Temple and Schur bounds for Ni₄Cu as a cubane with a dangling site

Sites 1, 2, 3, 5 are Ni²⁺ (s = 1); site 4 is Cu²⁺ (s = 1/2). H = Σ J Sᵢ·Sⱼ over 7 bonds (model values, cm⁻¹):
J = 40 on 1–4, 2–4, 3–4
J = 20 on 4–5
J = 4 on 1–2, 1–3, 2–3
Bound E(S), the lowest energy of total spin S, and find the ground state's spin.

Bounds are rounded outwards (lower ones down, upper ones up), and the terms of Schur's sum are rounded up. Errors and differences come from the printed numbers.

With S(…) summing spins, H is H₀ = 4 S₁·S₃ + 4 S(1,3)·S₂ + 40 S(1,2,3,5)·S₄ plus V = −20 S₄·S₅. If S(1,3), S(1,2,3) and S(1,2,3,5) have spins a, b and c, H₀ has Kambe's levels ε = 2 b(b+1) − 20 c(c+1) + 20 S(S+1) − 27. Also −20 S₄·S₅ ≥ −20×(1/2)×1 = −10.

By Weyl, a sector's nth level is at least its nth ε − 10; ρ is this bound for n = 2. Its first Kambe state has ⟨H⟩ = η ≥ E, where each bond of V adds J × projection factors × the dot product of the groups it joins. V's squared elements w to other states follow from 6j symbols, and only nonzero ones are listed. Temple gives E ≥ η − Σw/(ρ − η) if η < ρ. The Schur complement gives E ≥ L if L < ρ and Σ w/(ε − 10 − L) ≤ η − L.

S = 7/2, 4 multiplets: (a, b, c) = (2, 3, 4) at ε = −88, (1, 2, 3) at 60, (2, 2, 3) at 60, (2, 3, 3) at 72.
  η = −88 − 20×(1/4)×(−5/2) = −75.5, and ρ = 50.
  To (2, 3, 3) at 72: w = 20²×27/64 = 168.75
  Temple: E ≥ −75.5 − 168.75/125.5 ≥ −76.85.
  Schur: L = −76.717 works, as 168.75/138.717 ≤ 1.2166 ≤ 1.217.

S = 5/2, 9 multiplets: (a, b, c) = (1, 2, 3) at ε = −80, (2, 2, 3) at −80, (2, 3, 3) at −68, (0, 1, 2) at 32, …
  η = −80 − 20×(1/3)×(−2) = −200/3, between −66.667 and −66.666. The lowest ε is degenerate, so Weyl's E ≥ −90 stands.

S = 3/2, 12 multiplets: (a, b, c) = (0, 1, 2) at ε = −68, (1, 1, 2) at −68, (2, 1, 2) at −68, (1, 2, 2) at −60, …
  η = −68 − 20×(1/2)×(−3/2) = −53. The lowest ε is degenerate, so Weyl's E ≥ −78 stands.

Diagonalization certifies −76.655 ≤ E(7/2) ≤ −76.654. Errors from that upper end, relative to η − E ≈ −75.5 + 76.654 = 1.154, with Schur and Ritz keeping the lowest Kambe states exactly:
  Weyl: ≥ −98 (1850%)
  Temple: ≥ −76.85 (17%)
  1 to 3 states: ≥ −76.717 (5.5%), ≤ −75.5 (100%)
Second-order perturbation theory, −75.5 − 168.75/160 ≈ −76.555, is too high by 8.6% of η − E.

For other spins Weyl gives E(1/2) ≥ −62 from (1, 0, 1), E(9/2) ≥ 82 from (2, 3, 4). That leaves S = 3/2, 5/2 and 7/2 open. With every sector diagonalized, E(7/2) ≤ −76.654 and any other spin has E ≥ −68.151, so 7/2 is lowest, by at least 8.503 cm⁻¹.